Cluster expansion of a lattice gas on the flattened diamond lattice: how to share the energy among clusters

The infinite flattened diamond lattice has sites (0,0,0), (1,1,1), repeated with periods (0,0,4), (2,0,2) and (0,2,2), with metric R² = 7x² + 7y² + z². Each site has an occupation n = 0 or 1, and H = Σ V nᵢnⱼ + Σ W nᵢnⱼnₖ − Σ μ nᵢ, counting each pair once, with couplings labelled by symmetry class. W acts on every image of the triangle (0,0,0), (1,1,1), (0,0,4) (4 per site).

class | R² | example | pairs per site
1 | 15 | (0,0,0) to (1,1,1) | 2
2 | 16 | (0,0,0) to (0,0,4) | 1

Bound the ground-state energy per site, E₀, for (V₁, V₂, W, μ) = (3, 3, 1, 22), (5, 1, 2, 10) and (3, 2, −1, 7).

With spatial averages θ = ⟨n⟩, P = ⟨nᵢnⱼ⟩ and T = ⟨nᵢnⱼnₖ⟩, the energy per site is E = 2V₁P₁ + V₂P₂ + 4WT − μθ. If a cluster's energy ε averages to E over its symmetry images, then E₀ ≥ min ε. Equal shares divide each coefficient by the number of such terms in the cluster. Optimized shares, from a linear program, move weight between terms that are congruent under the lattice's symmetries. Consistent marginals also allow differences of congruent products that are not in H, which average to zero too. Every bound is checked exactly on all states. The clusters need not be nested, and a site's letter also stands for its value.

sites | cluster | terms in θ, P₁, P₂, T | states up to symmetry
6 | a (1,1,−3), b (2,0,−2), c (0,2,−2), d (0,0,0), e (2,2,0), f (1,1,1) | 6, 4, 1, 4 | 21
7 | a (0,0,−4), b (−1,−1,−3), c (1,1,−3), d (0,0,0), e (1,−1,3), f (−1,1,3), g (0,0,4) | 7, 4, 2, 4 | 42
8 | a (0,0,0), b (1,1,1), c (2,0,2), d (0,2,2), e (1,−1,3), f (−1,1,3), g (0,0,4), k (1,1,5) | 8, 8, 2, 6 | 88
11 | a (1,1,−3), b (2,0,−2), c (0,2,−2), d (0,0,0), e (2,2,0), f (1,1,1), g (2,0,2), k (0,2,2), l (0,0,4), m (2,2,4), o (1,1,5) | 11, 8, 6, 12 | 420
12 | a (1,1,−3), b (2,0,−2), c (0,2,−2), d (1,−1,−1), e (−1,1,−1), f (0,0,0), g (1,1,1), k (2,0,2), l (0,2,2), m (1,−1,3), o (−1,1,3), p (0,0,4) | 12, 13, 6, 14 | 1120

The 6-site cluster can be checked by hand. The table below lists its states up to symmetry, with their sums of the terms in θ, P₁, P₂, T, and their energies.
For (3, 3, 1, 22), equal shares for (θ, P₁, P₂, T) are (−11/3, 3/2, 3, 1), which gives ε₁ ≥ −46/3. Adding −(11/3)(a + f) + (11/6)(b + c + d + e), which averages to 0, gives ε₁′ ≥ −35/3.
For (5, 1, 2, 10), equal shares are (−5/3, 5/2, 1, 2), which gives ε₂ ≥ −20/3. Adding −(5/6)(a + f) + (5/12)(b + c + d + e), which averages to 0, gives ε₂′ ≥ −5.
For (3, 2, −1, 7), equal shares are (−7/6, 3/2, 2, −1), which gives ε₃ ≥ −14/3. Adding −(7/12)(a + f) + (7/24)(b + c + d + e), which averages to 0, gives ε₃′ ≥ −7/2.

abcdef | sums of its terms | 6ε₁ | 6ε₁′ | 6ε₂ | 4ε₂′ | 6ε₃ | 8ε₃′
000000 | 0, 0, 0, 0 | 0 | 0 | 0 | 0 | 0 | 0
000001 | 1, 0, 0, 0 | −22 | −44 | −10 | −10 | −7 | −14
000010 | 1, 0, 0, 0 | −22 | −11 | −10 | −5 | −7 | −7
000011 | 2, 1, 0, 0 | −35 | −46 | −5 | −5 | −5 | −9
000110 | 2, 0, 0, 0 | −44 | −22 | −20 | −10 | −14 | −14
000111 | 3, 2, 0, 0 | −48 | −48 | 0 | 0 | −3 | −4
001001 | 2, 0, 0, 0 | −44 | −55 | −20 | −15 | −14 | −21
001010 | 2, 0, 0, 0 | −44 | −22 | −20 | −10 | −14 | −14
001011 | 3, 1, 0, 0 | −57 | −57 | −15 | −10 | −12 | −16
001110 | 3, 0, 0, 0 | −66 | −33 | −30 | −15 | −21 | −21
001111 | 4, 2, 0, 0 | −70 | −59 | −10 | −5 | −10 | −11
011001 | 3, 0, 0, 0 | −66 | −66 | −30 | −20 | −21 | −28
011011 | 4, 1, 0, 0 | −79 | −68 | −25 | −15 | −19 | −23
011110 | 4, 0, 0, 0 | −88 | −44 | −40 | −20 | −28 | −28
011111 | 5, 2, 0, 0 | −92 | −70 | −20 | −10 | −17 | −18
100001 | 2, 0, 1, 0 | −26 | −70 | −14 | −16 | −2 | −12
100011 | 3, 1, 1, 1 | −33 | −66 | 3 | −3 | −6 | −15
100111 | 4, 2, 1, 2 | −40 | −62 | 20 | 10 | −10 | −18
101011 | 4, 2, 1, 2 | −40 | −62 | 20 | 10 | −10 | −18
101111 | 5, 3, 1, 3 | −47 | −58 | 37 | 23 | −14 | −21
111111 | 6, 4, 1, 4 | −54 | −54 | 54 | 36 | −18 | −24

For (3, 3, 1, 22), take vacancies only where z ≡ 0, 2 mod 5 (10-site cell, space group I4₁/amd). Its moments (θ, P₁, P₂, T) are (3/5, 1/5, 1/5, 0), so E₀ ≤ −57/5. The table gives a lowest state of each cluster under equal shares, and its lower bounds. Gaps, in brackets, are relative to the ordering energy (a uniformly random configuration’s energy minus this one’s), −33/4 + 57/5 = 63/20. An entry “same” repeats the bound to its left.

sites | lowest state | equal | optimized | marginals
6 | 011111 | −46/3 (125%) | −35/3 (8.5%) | same
7 | 0111110 | −110/7 (137%) | −35/3 (8.5%) | same
8 | 10111101 | −15 (114%) | −35/3 (8.5%) | −57/5
11 | 11111011111 | −15 (114%) | −35/3 (8.5%) | −57/5
12 | 011110100111 | −461/39 (13%) | −57/5 | same

So E₀ = −57/5. On 6 sites equal shares pick 011111, which, averaged over the cluster's symmetries, gives ⟨b⟩ = 1 but ⟨a⟩ = 1/2, although these are congruent. On 8 sites optimized shares still allow 01111110 (1/3) and 10110011 (2/3), which give ⟨ace⟩ = 0 but ⟨abe⟩ = 1/3.

For (5, 1, 2, 10), take particles only where x ≡ 1 mod 2 (2-site cell, space group I-4m2). Its moments are (1/2, 0, 1/2, 0), so E₀ ≤ −9/2. Gaps, in brackets, are relative to the ordering energy, −5/4 + 9/2 = 13/4.

sites | lowest state | equal | optimized | marginals
6 | 011110 | −20/3 (67%) | −5 (15%) | same
7 | 0111110 | −50/7 (81%) | −5 (15%) | same
8 | 10001101 | −5 (15%) | −9/2 | same
11 | 01111011110 | −218/33 (65%) | −5 (15%) | −9/2
12 | 100110011001 | −5 (15%) | −9/2 | same

So E₀ = −9/2. On 11 sites optimized shares still allow 01100100110 (1/2) and 10011011001 (1/2), which give ⟨dg⟩ = 1/2 but ⟨bd⟩ = 0.

For (3, 2, −1, 7), take vacancies only where z ≡ 0 mod 3 (6-site cell, space group I4₁/amd). Its moments are (2/3, 1/3, 1/3, 1/3), so E₀ ≤ −10/3. Gaps, in brackets, are relative to the ordering energy, −2 + 10/3 = 4/3.

sites | lowest state | equal | optimized | marginals
6 | 011110 | −14/3 (100%) | −7/2 (13%) | same
7 | 0111110 | −5 (125%) | −7/2 (13%) | same
8 | 10111101 | −15/4 (31%) | −10/3 | same
11 | 10011011001 | −42/11 (36%) | −7/2 (13%) | −10/3
12 | 100110011001 | −7/2 (13%) | −10/3 | same

So E₀ = −10/3.

The linear programs for the two largest clusters took 0.2 s on 11 sites and 0.5 s on 12 sites.